Chiral Rabi model with a Kerr term: fifth level of a sector

A doublet (σz = ±1, σ₊ = σ₋† = |↑⟩⟨↓|) couples to untruncated oscillators a and b. In units of a's quantum,
H = a†a + b†b + 2.5σz + 0.5a†²a² + (aσ₊ + a†σ₋) + (b†σ₊ + bσ₋).
Enclose the fifth-lowest eigenvalue E among the states that H connects to |0,0,↓⟩ (no quanta in a, none in b).

Bounds are rounded outwards (lower ones down, upper ones up). Gaps come from the printed numbers.

aσ₊ annihilates |0,0,↓⟩, and b†σ₊ and a†σ₋ alternately generate |0,0,↓⟩, |0,1,↑⟩, |1,1,↓⟩, |1,2,↑⟩, |2,2,↓⟩, …. In this chain d(n) = ⟨n|H|n⟩ and β(n) = ⟨n−1|H|n⟩², counting sites from 0.
|j,j,↓⟩: d(2j) = j + j − 2.5 + 0.5j(j−1) = 0.5j² + 1.5j − 2.5, β(2j) = j.
|j,j+1,↑⟩: d(2j+1) = j + (j+1) + 2.5 + 0.5j(j−1) = 0.5j² + 1.5j + 3.5, β(2j+1) = j+1.
Thus d = −2.5, 3.5, −0.5, 5.5, 2.5, 8.5, 6.5, 12.5, … and β = 0, 1, 1, 2, 2, 3, 3, 4, ….

For any weight q > 0, a link can lower the energy by at most qψ(n)² + (β/q)ψ(n−1)², by a completed square. So H ≥ diag R, with R(n) = d(n) − q(n) − β(n+1)/q(n+1) and q(0) = 0. For the tail, q(2j) = 1.25j and q(2j+1) = 1.25(j+1) give
R(2j) = 0.5j² + 1.5j − 2.5 − 1.25j − 0.8 = 0.5j² + 0.25j − 3.3,
R(2j+1) = 0.5j² + 1.5j + 3.5 − 1.25(j+1) − 0.8 = 0.5j² + 0.25j + 1.45.
Beyond site 9, R(n) ≥ R(10) = 10.45 ≥ x = 5.138, so there the pivots of H − x, eliminated inwards by p(n) = d(n) − x − β(n+1)/p(n+1), are at least q(n). From q(10) = 6.25, rounding down:
p(9): 12.362 − 5/6.25 → 11.562
p(8): 6.362 − 5/11.562 → 5.929
p(7): 7.362 − 4/5.929 → 6.687
p(6): 1.362 − 4/6.687 → 0.763
p(5): 3.362 − 3/0.763 → −0.57
p(4): −2.638 + 3/0.57 → 2.625
p(3): 0.362 − 2/2.625 → −0.4
p(2): −5.638 + 2/0.4 → −0.638
p(1): −1.638 + 1/0.638 → −0.071
p(0): −7.638 + 1/0.071 → 6.446
With four negative pivots, Sylvester's law of inertia allows at most four levels below x, so E ≥ 5.138.

Cutting the chain after site 9 can only raise each level (Ritz). At x = 5.14, rounding up:
p(9): 12.36 → 12.36
p(8): 6.36 − 5/12.36 → 5.956
p(7): 7.36 − 4/5.956 → 6.689
p(6): 1.36 − 4/6.689 → 0.763
p(5): 3.36 − 3/0.763 → −0.571
p(4): −2.64 + 3/0.571 → 2.614
p(3): 0.36 − 2/2.614 → −0.405
p(2): −5.64 + 2/0.405 → −0.701
p(1): −1.64 + 1/0.701 → −0.213
p(0): −7.64 + 1/0.213 → −2.945
Five are negative, so E < 5.14.

Likewise, with more digits and enough sites to converge, for levels 1 to 6:
level | uncoupled | lower | upper
1 | −2.5 | −2.6769 | −2.6768
2 | −0.5 | −1.0306 | −1.0305
3 | 2.5 | 1.5930 | 1.5931
4 | 3.5 | 3.8518 | 3.8519
5 | 5.5 | 5.1388 | 5.1389
6 | 6.5 | 6.2907 | 6.2908
Levels 5 and 6 stay at least 1.15 apart.

Levels 4 to 6 have the mean spacing D ≈ 1.22. Each row is a separate certificate, whose pivots keep more digits than the worked ones.
last site kept | lower (pivots) | upper (chain cut there) | gap/D | time
4 | 1.95 (tail) | 6.34 | 3.6 | 3 ms
5 | 1.95 (tail) | 6.22 | 3.5 | 3 ms
7 | 5.130 | 5.179 | 0.040 | 4 ms
8 | 5.1358 | 5.1417 | 0.0048 | 4 ms
10 | 5.1388488 | 5.1388560 | 5.9e-6 | 4 ms
12 | 5.1388531277 | 5.1388531299 | 1.8e-9 | 4 ms
(tail): set by the least R further out.

The uncertified eigenvector's largest weights are 71.6% on |3,3,↓⟩, 13.9% on |2,3,↑⟩ and 6.4% on |3,4,↑⟩, with ⟨a†a⟩ ≈ 2.74, ⟨b†b⟩ ≈ 2.99 and ⟨σz⟩ ≈ −0.486.